Be₃He¹³⁺ as an irregular planar cluster: a two-sided bound from Temple's inequality, with the next level bounded by Sturmians

An electron moves around these fixed nuclei, with positions (x, y, z) in bohr:
  1: charge 2 at (−0.09, 0.05, 0)
  2: charge 4 at (0.13, −0.14, 0)
  3: charge 4 at (−0.33, 0.01, 0)
  4: charge 4 at (0.21, 0.12, 0)
E is the ground-state energy. In atomic units, without the constant repulsion between the nuclei, H = −∇²/2 + V, where V is the sum over the nuclei of −(charge)/(distance from the nucleus). Write Δ for ∇².
A variational calculation with many Gaussians gives E ≈ −39.024 (computed). It guides the search, but the proof does not rely on it. The task is to bound E from both sides, without a basis set. Proved bounds are rounded outwards at each step, and the window comes from the printed bounds.

Let E₁ be the next level among states that are even in z, as the lowest one is. On these states (H − E)(H − E₁) ≥ 0, as no level lies between. For a trial state with mean ⟨H⟩ < E₁ and variance σ² = ⟨H²⟩ − ⟨H⟩², that gives
  ⟨H⟩ − σ²/(E₁ − ⟨H⟩) ≤ E ≤ ⟨H⟩ (Temple's inequality).
E₁ may be replaced by a proved lower bound that is still above ⟨H⟩, but not by a variational estimate, which is too high. So first bound E₁ from below.

Let T = (k² − ∇²)/2. By the Birman–Schwinger principle, H has as many levels below −k²/2 as −kT⁻¹V has eigenvalues above k. For one nucleus of charge Z, that operator's eigenvalues are Z/n, and its eigenfunctions are the Sturmians of shell n, which are hydrogen-like orbitals that all have the exponent k. Keep the shells n ≤ N on each nucleus, and raise its other eigenvalues to Z/(N + 1). In the inner product ⟨f|T|g⟩, that gives
  −kT⁻¹V ≤ C + F,
where the number C is the sum of Z/(N + 1) over the nuclei, and F is the sum of Z(1/n − 1/(N + 1)) times the projection on each shell that is kept. F has finite rank, so its eigenvalues are those of a small matrix of the Sturmians' overlaps. These are polynomials times exponentials, such as (1 + kR) exp(−kR) for two 1s Sturmians a distance R apart. If C plus F's second largest eigenvalue on these states is at most k, then E₁ ≥ −k²/2. Here are the smallest such k, rounded up, as shells are added:
  N | size of the matrix | C | k | F's two largest eigenvalues | −k²/2, rounded down
  1 | 4 | 7.000 | 9.05 | 2.841, 2.047 | −41.0
  2 | 16 | 4.667 | 7.72 | 4.841, 3.050 | −29.8
  3 | 40 | 3.500 | 7.4 | 6.047, 3.896 | −27.4
At k = 7.4, the condition was verified in interval arithmetic, which proves E₁ ≥ −27.4.

Terms that are alike share a coefficient, and are written as sums:
  Σ is over all the nuclei
  Σ_A is over nucleus 1
  Σ_C is over nucleus 3
  Σ_D is over nucleus 4
  Σ_K is over the pair (1, 3), 0.24 apart
  Σ_L is over the pair (2, 4), 0.27 apart
  Σ_M is over the pair (1, 2), 0.29 apart
  Σ_N is over the pair (1, 4), 0.31 apart
  Σ_T is over the triple (1, 2, 4)
Inside a sum, a, b and d are the electron's distances from the first, second and third nucleus. So |∇a| = 1 and Δa = 2/a, and c = ∇a·∇b is the cosine of the angle between the directions to the two nuclei. Also r² = x² + y² + z².

Now take ψ = P, with P a combination of Slater-like functions, so that Hψ = VP − ΔP/2. The variance is the mean square of Hψ/ψ − ⟨H⟩, the deviation of the local energy. The tables of regions show where that is large, but do not steer the search. Each round scans a fixed list of functions, with exponents and constants sized from the variational calculation, skipping any that are nearly combinations of those in use. Of the candidates that do not raise ⟨H⟩ too far, it keeps the one that gives the least σ². The others shown are sampled afterwards, favouring a low σ² or ⟨H⟩ but leaving out near-ties with the one kept. These rounds are only computed, and the last state is then treated rigorously.

Using the computed E, draw an exponent at random near 0.9√(−2E), and round it. Start with equal orbitals on all the nuclei, P = Σ(exp(−8.2a)).
Then ⟨H⟩ ≈ −37.1 and σ² ≈ 480. Temple's correction is about 480/9.7 ≈ 49.

Round 1. The variance comes from these regions:
  region | probability | share of σ² | mean deviation there
  within 0.1 of nucleus 1 | 6% | 41% | 28
  within 0.1 of nucleus 2 | 5% | 14% | 15
  within 0.1 of nucleus 3 | 4% | 19% | 28
  within 0.1 of nucleus 4 | 5% | 15% | 18
  in between | 79% | 11% | −6
  over 0.5 from every nucleus | 1% | under 0.5% | −3.6
Some of the candidates have these Laplacians:
  f = Σ_M(exp(−1.64a − 6.56b)), Δf = Σ_M((−3.28/a − 13.12/b + 2.6896(17 + 8c)) exp(−1.64a − 6.56b)).
  f = Σ_D(a exp(−15a)), Δf = Σ_D((2/a − 60 + 225a) exp(−15a)).
  f = Σ_M((a + b) exp(−4.1a − 4.1b)), Δf = Σ_M((2/a − 8.2(a + b)/a + 2/b − 8.2(a + b)/b − 16.4(1 + c) + 33.62(1 + c)(a + b)) exp(−4.1a − 4.1b)).
  f = Σ_A(a² exp(−8.2a)), Δf = Σ_A((6 − 49.2a + 67.24a²) exp(−8.2a)).
  f = Σ_C(exp(−8.2a)/(0.5 + a)), Δf = Σ_C((−16.4/(a(0.5 + a)) + 67.24/(0.5 + a) − 2/(a(0.5 + a)²) + 16.4/(0.5 + a)² + 2/(0.5 + a)³) exp(−8.2a)).
With the coefficients that minimize σ² for each of the 90 candidates, the results include:
  function | its coefficient | ⟨H⟩ | σ²
  Σ_M(exp(−1.64a − 6.56b)) | 3.9 | −37.16 | 294
  Σ_T(exp(−2.8a − 2.8b − 2.8d)) | 17 | −38.28 | 63.5
  Σ_D(a exp(−15a)) | 5.6 | −37.21 | 388
  Σ_M((a + b) exp(−4.1a − 4.1b)) | 15 | −38.20 | 47.7
  Σ_A(a² exp(−8.2a)) | 50 | −35.94 | 109
  Σ_C(exp(−8.2a)/(0.5 + a)) | −0.17 | −37.51 | 452
Keep Σ_M((a + b) exp(−4.1a − 4.1b)). Rounded, P = Σ(exp(−8.2a)) + 15 Σ_M((a + b) exp(−4.1a − 4.1b)).
Then ⟨H⟩ ≈ −38.2 and σ² ≈ 48. Temple's correction is about 48/11 ≈ 4.4.

Round 2. The variance comes from these regions:
  region | probability | share of σ² | mean deviation there
  within 0.1 of nucleus 1 | 4% | 26% | 7
  within 0.1 of nucleus 2 | 4% | 15% | −10
  within 0.1 of nucleus 3 | 2% | 3% | −2
  within 0.1 of nucleus 4 | 3% | 8% | −12
  in between | 85% | 47% | within ±0.5
  over 0.5 from every nucleus | 2% | 1% | 5
Some of the candidates have these Laplacians:
  f = Σ_N((b² − a²) exp(−15b)), Δf = Σ_N((30a²/b − 90b − 225a² + 60ac + 225b²) exp(−15b)).
  f = Σ_N((b² − a²) exp(−30b)), Δf = Σ_N((60a²/b − 180b − 900a² + 120ac + 900b²) exp(−30b)).
  f = Σ_M(b exp(−8.2a)), Δf = Σ_M((2/b − 16.4b/a + 67.24b − 16.4c) exp(−8.2a)).
  f = Σ_M((a − b)² exp(−4.1a − 4.1b)), Δf = Σ_M((4(a − b)/a − 8.2(a − b)²/a − 4(a − b)/b − 8.2(a − b)²/b + 4(1 − c) + 33.62(1 + c)(a − b)²) exp(−4.1a − 4.1b)).
With the coefficients that minimize σ² for each of the 89 candidates, the results include:
  function | its coefficient | ⟨H⟩ | σ²
  Σ_N((b² − a²) exp(−15b)) | no gain (meaning under about 1%)
  Σ_N((b² − a²) exp(−30b)) | no gain
  Σ_M(b exp(−8.2a)) | −2.1 | −38.37 | 30.9
  Σ_M((a − b)² exp(−4.1a − 4.1b)) | −11 | −38.40 | 38.1
  Σ_T(exp(−2.8a − 2.8b − 2.8d)) | 7.1 | −38.79 | 27.2
Keep Σ_T(exp(−2.8a − 2.8b − 2.8d)). Rounded, P = Σ(exp(−8.2a)) + 12 Σ_M((a + b) exp(−4.1a − 4.1b)) + 7 Σ_T(exp(−2.8a − 2.8b − 2.8d)).
Then ⟨H⟩ ≈ −38.8 and σ² ≈ 27. Temple's correction is about 27/11 ≈ 2.5.

Round 3. The variance comes from these regions:
  region | probability | share of σ² | mean deviation there
  within 0.1 of nucleus 1 | 5% | 53% | 10
  within 0.1 of nucleus 2 | 5% | 14% | −6
  within 0.1 of nucleus 3 | 1% | 4% | −7
  within 0.1 of nucleus 4 | 4% | 8% | −7
  in between | 84% | 20% | 0.1
  over 0.5 from every nucleus | 1% | 1% | 3.8
Some of the candidates have these Laplacians:
  f = Σ_N(exp(−8.2a)/(0.2 + b)), Δf = Σ_N((−16.4/(a(0.2 + b)) + 67.24/(0.2 + b) − 2/(b(0.2 + b)²) + 16.4c/(0.2 + b)² + 2/(0.2 + b)³) exp(−8.2a)).
  f = Σ_L(a exp(−8.2b)), Δf = Σ_L((2/a − 16.4a/b + 67.24a − 16.4c) exp(−8.2b)).
  f = Σ_K((a² − b²) exp(−15a)), Δf = Σ_K((−90a + 30b²/a + 225a² − 225b² + 60bc) exp(−15a)).
  f = Σ_M(a² exp(−8.2b)), Δf = Σ_M((6 − 16.4a²/b + 67.24a² − 32.8ac) exp(−8.2b)).
  f = Σ_K(ab exp(−4.1a − 4.1b)), Δf = Σ_K((2a/b + 2b/a − 8.2a(2 + c) − 8.2b(2 + c) + 2c + 33.62ab(1 + c)) exp(−4.1a − 4.1b)).
  f = Σ_A(exp(−8.2a)/(0.5 + a)), Δf = Σ_A((−16.4/(a(0.5 + a)) + 67.24/(0.5 + a) − 2/(a(0.5 + a)²) + 16.4/(0.5 + a)² + 2/(0.5 + a)³) exp(−8.2a)).
With the coefficients that minimize σ² for each of the 88 candidates, the results include:
  function | its coefficient | ⟨H⟩ | σ²
  Σ_N(exp(−8.2a)/(0.2 + b)) | −0.46 | −38.94 | 6.63
  Σ_L(a exp(−8.2b)) | 2.1 | −38.80 | 24.4
  Σ_K((a² − b²) exp(−15a)) | 8.7 | −38.96 | 8.10
  Σ_M(a² exp(−8.2b)) | 3.0 | −38.77 | 26.4
  Σ_C(exp(−8.2a)/(0.5 + a)) | no gain
  Σ_K(ab exp(−4.1a − 4.1b)) | 19 | −38.71 | 22.2
  Σ_A(exp(−8.2a)/(0.5 + a)) | −0.36 | −38.93 | 8.22
Keep Σ_N(exp(−8.2a)/(0.2 + b)). Rounded, P = Σ(exp(−8.2a)) + 7 Σ_M((a + b) exp(−4.1a − 4.1b)) + 7 Σ_T(exp(−2.8a − 2.8b − 2.8d)) − 0.46 Σ_N(exp(−8.2a)/(0.2 + b)).
Then ⟨H⟩ ≈ −38.95 and σ² ≈ 6.7. Temple's correction is about 6.7/12 ≈ 0.56.

Round 4. The variance comes from these regions:
  region | probability | share of σ² | mean deviation there
  within 0.1 of nucleus 1 | 4% | 2% | −0.5
  within 0.1 of nucleus 2 | 6% | 3% | −1.1
  within 0.1 of nucleus 3 | 1% | 40% | 3
  within 0.1 of nucleus 4 | 4% | 4% | −2.3
  in between | 84% | 49% | 0.1
  over 0.5 from every nucleus | 1% | 2% | 3.0
Some of the candidates have these Laplacians:
  f = Σ_C(a exp(−8.2a)), Δf = Σ_C((2/a − 32.8 + 67.24a) exp(−8.2a)).
  f = Σ_A(exp(−15a)), Δf = Σ_A((225 − 30/a) exp(−15a)).
  f = Σ_K(ab exp(−7.5a − 7.5b)), Δf = Σ_K((2a/b + 2b/a − 15a(2 + c) − 15b(2 + c) + 2c + 112.5ab(1 + c)) exp(−7.5a − 7.5b)).
  f = Σ_A(a³ exp(−8.2a)), Δf = Σ_A((12a − 65.6a² + 67.24a³) exp(−8.2a)).
With the coefficients that minimize σ² for each of the 87 candidates, the results include:
  function | its coefficient | ⟨H⟩ | σ²
  Σ_C(a exp(−8.2a)) | 2.0 | −38.949 | 3.98
  Σ_A(exp(−15a)) | −0.088 | −38.948 | 6.55
  Σ_K(ab exp(−7.5a − 7.5b)) | 51 | −38.989 | 2.97
  Σ_A(a³ exp(−8.2a)) | −9.1 | −38.955 | 6.28
Keep Σ_K(ab exp(−7.5a − 7.5b)). Rounded, P = Σ(exp(−8.2a)) + 6 Σ_M((a + b) exp(−4.1a − 4.1b)) + 6 Σ_T(exp(−2.8a − 2.8b − 2.8d)) − 0.34 Σ_N(exp(−8.2a)/(0.2 + b)) + 50 Σ_K(ab exp(−7.5a − 7.5b)).
Then ⟨H⟩ ≈ −38.99 and σ² ≈ 3.0. Temple's correction is about 3.0/12 ≈ 0.25.

Round 5. The variance comes from these regions:
  region | probability | share of σ² | mean deviation there
  within 0.1 of nucleus 1 | 4% | 7% | 0.9
  within 0.1 of nucleus 2 | 5% | 5% | −1.1
  within 0.1 of nucleus 3 | 2% | 22% | −1
  within 0.1 of nucleus 4 | 4% | 7% | −1.6
  in between | 84% | 56% | 0.1
  over 0.5 from every nucleus | 1% | 3% | 2.4
Some of the candidates have these Laplacians:
  f = x² exp(−8.2√(0.05 + r²))/(0.05 + r²), Δf = (2/(0.05 + r²) − 57.4x²/((0.05 + r²)√(0.05 + r²)) − 14x²/(0.05 + r²)² + 67.24r²x²/(0.05 + r²)² + 41r²x²/((0.05 + r²)²√(0.05 + r²)) + 8r²x²/(0.05 + r²)³) exp(−8.2√(0.05 + r²)).
  f = x exp(−8.2√(0.2 + r²))/(0.2 + r²), Δf = (−41x/((0.2 + r²)√(0.2 + r²)) − 10x/(0.2 + r²)² + 67.24r²x/(0.2 + r²)² + 41r²x/((0.2 + r²)²√(0.2 + r²)) + 8r²x/(0.2 + r²)³) exp(−8.2√(0.2 + r²)).
  f = Σ_N(exp(−8.2a)/(0.5 + b)), Δf = Σ_N((−16.4/(a(0.5 + b)) + 67.24/(0.5 + b) − 2/(b(0.5 + b)²) + 16.4c/(0.5 + b)² + 2/(0.5 + b)³) exp(−8.2a)).
  f = Σ_K(exp(−8.2a − 4.1b)), Δf = Σ_K((−16.4/a − 8.2/b + 16.81(5 + 4c)) exp(−8.2a − 4.1b)).
With the coefficients that minimize σ² for each of the 86 candidates, the results include:
  function | its coefficient | ⟨H⟩ | σ²
  x² exp(−8.2√(0.05 + r²))/(0.05 + r²) | 1.7 | −38.998 | 2.31
  x exp(−8.2√(0.2 + r²))/(0.2 + r²) | no gain
  Σ_N(exp(−8.2a)/(0.5 + b)) | 0.67 | −38.993 | 2.69
  Σ_K(exp(−8.2a − 4.1b)) | 0.77 | −38.997 | 2.03
Keep Σ_K(exp(−8.2a − 4.1b)). Rounded, P = Σ(exp(−8.2a)) + 5.5 Σ_M((a + b) exp(−4.1a − 4.1b)) + 6.6 Σ_T(exp(−2.8a − 2.8b − 2.8d)) − 0.5 Σ_N(exp(−8.2a)/(0.2 + b)) + 55 Σ_K(ab exp(−7.5a − 7.5b)) + 0.8 Σ_K(exp(−8.2a − 4.1b)).
Then ⟨H⟩ ≈ −39.00 and σ² ≈ 2.0. Temple's correction is about 2.0/12 ≈ 0.17.

Round 6. The variance comes from these regions:
  region | probability | share of σ² | mean deviation there
  within 0.1 of nucleus 1 | 4% | 12% | 1.0
  within 0.1 of nucleus 2 | 5% | 5% | −0.5
  within 0.1 of nucleus 3 | 2% | 18% | 0.6
  within 0.1 of nucleus 4 | 4% | 8% | −1.4
  in between | 84% | 54% | within ±0.05
  over 0.5 from every nucleus | 1% | 3% | 2.0
Some of the candidates have these Laplacians:
  f = Σ_K(exp(−7.5a − 7.5b)), Δf = Σ_K((−15/a − 15/b + 112.5(1 + c)) exp(−7.5a − 7.5b)).
  f = Σ_D(a² exp(−30a)), Δf = Σ_D((6 − 180a + 900a²) exp(−30a)).
  f = exp(−15√(0.05 + r²)), Δf = (225r²/(0.05 + r²) + 15r²/((0.05 + r²)√(0.05 + r²)) − 45/√(0.05 + r²)) exp(−15√(0.05 + r²)).
  f = Σ_L(exp(−8.2b)/(0.5 + a)), Δf = Σ_L((−16.4/(b(0.5 + a)) + 67.24/(0.5 + a) − 2/(a(0.5 + a)²) + 16.4c/(0.5 + a)² + 2/(0.5 + a)³) exp(−8.2b)).
  f = Σ_K(a² exp(−8.2b)), Δf = Σ_K((6 − 16.4a²/b + 67.24a² − 32.8ac) exp(−8.2b)).
With the coefficients that minimize σ² for each of the 85 candidates, the results include:
  function | its coefficient | ⟨H⟩ | σ²
  Σ_K(exp(−7.5a − 7.5b)) | 0.41 | −38.995 | 2.00
  Σ_N((b² − a²) exp(−30b)) | 0.22 | −38.996 | 1.96
  Σ_K((a² − b²) exp(−15a)) | −2.5 | −38.996 | 1.79
  Σ_D(a² exp(−30a)) | 19 | −38.998 | 1.93
  exp(−15√(0.05 + r²)) | −3.8 | −39.004 | 1.74
  Σ_L(exp(−8.2b)/(0.5 + a)) | 0.034 | −38.999 | 2.00
  Σ_K(a² exp(−8.2b)) | −1.5 | −38.999 | 1.70
Keep Σ_K(a² exp(−8.2b)). Rounded, P = Σ(exp(−8.2a)) + 5.6 Σ_M((a + b) exp(−4.1a − 4.1b)) + 6.4 Σ_T(exp(−2.8a − 2.8b − 2.8d)) − 0.46 Σ_N(exp(−8.2a)/(0.2 + b)) + 50 Σ_K(ab exp(−7.5a − 7.5b)) + 0.5 Σ_K(exp(−8.2a − 4.1b)) − 1.5 Σ_K(a² exp(−8.2b)).
Then ⟨H⟩ ≈ −39.00 and σ² ≈ 1.7. Temple's correction is about 1.7/12 ≈ 0.14.

Round 7. The variance comes from these regions:
  region | probability | share of σ² | mean deviation there
  within 0.1 of nucleus 1 | 4% | 11% | 0.8
  within 0.1 of nucleus 2 | 6% | 6% | −0.5
  within 0.1 of nucleus 3 | 1% | 8% | −0.2
  within 0.1 of nucleus 4 | 4% | 10% | −1.3
  in between | 84% | 61% | within ±0.05
  over 0.5 from every nucleus | 1% | 4% | 1.7
Some of the candidates have these Laplacians:
  f = Σ_M(ab exp(−4.1a − 4.1b)), Δf = Σ_M((2a/b + 2b/a − 8.2a(2 + c) − 8.2b(2 + c) + 2c + 33.62ab(1 + c)) exp(−4.1a − 4.1b)).
  f = Σ_M(exp(−8.2a)/(0.2 + b)), Δf = Σ_M((−16.4/(a(0.2 + b)) + 67.24/(0.2 + b) − 2/(b(0.2 + b)²) + 16.4c/(0.2 + b)² + 2/(0.2 + b)³) exp(−8.2a)).
With the coefficients that minimize σ² for each of the 84 candidates, the results include:
  function | its coefficient | ⟨H⟩ | σ²
  exp(−15√(0.05 + r²)) | −3.5 | −39.003 | 1.44
  Σ_M(ab exp(−4.1a − 4.1b)) | no gain
  Σ_A(a² exp(−8.2a)) | 3.7 | −39.001 | 1.52
  Σ_A(exp(−8.2a)/(0.5 + a)) | 0.095 | −38.999 | 1.64
  Σ_M(exp(−8.2a)/(0.2 + b)) | no gain
  Σ_N((b² − a²) exp(−30b)) | 0.28 | −38.999 | 1.57
Keep exp(−15√(0.05 + r²)). Rounded, P = Σ(exp(−8.2a)) + 5.4 Σ_M((a + b) exp(−4.1a − 4.1b)) + 7 Σ_T(exp(−2.8a − 2.8b − 2.8d)) − 0.46 Σ_N(exp(−8.2a)/(0.2 + b)) + 50 Σ_K(ab exp(−7.5a − 7.5b)) + 0.5 Σ_K(exp(−8.2a − 4.1b)) − 1.5 Σ_K(a² exp(−8.2b)) − 3 exp(−15√(0.05 + r²)).
Then ⟨H⟩ ≈ −39.00 and σ² ≈ 1.4. Temple's correction is about 1.4/12 ≈ 0.12.
One more round still finds a gain, but only seven rounds were planned, so stop here.

For the last state kept, integration with interval arithmetic on boxes, with separate bounds at the nuclei and far away, gives −39.013 ≤ ⟨H⟩ ≤ −38.993 and σ² ≤ 1.47. Temple's correction is at most 1.47/11.5 ≤ 0.128, which proves −39.141 ≤ E ≤ −38.993, a window of 0.15.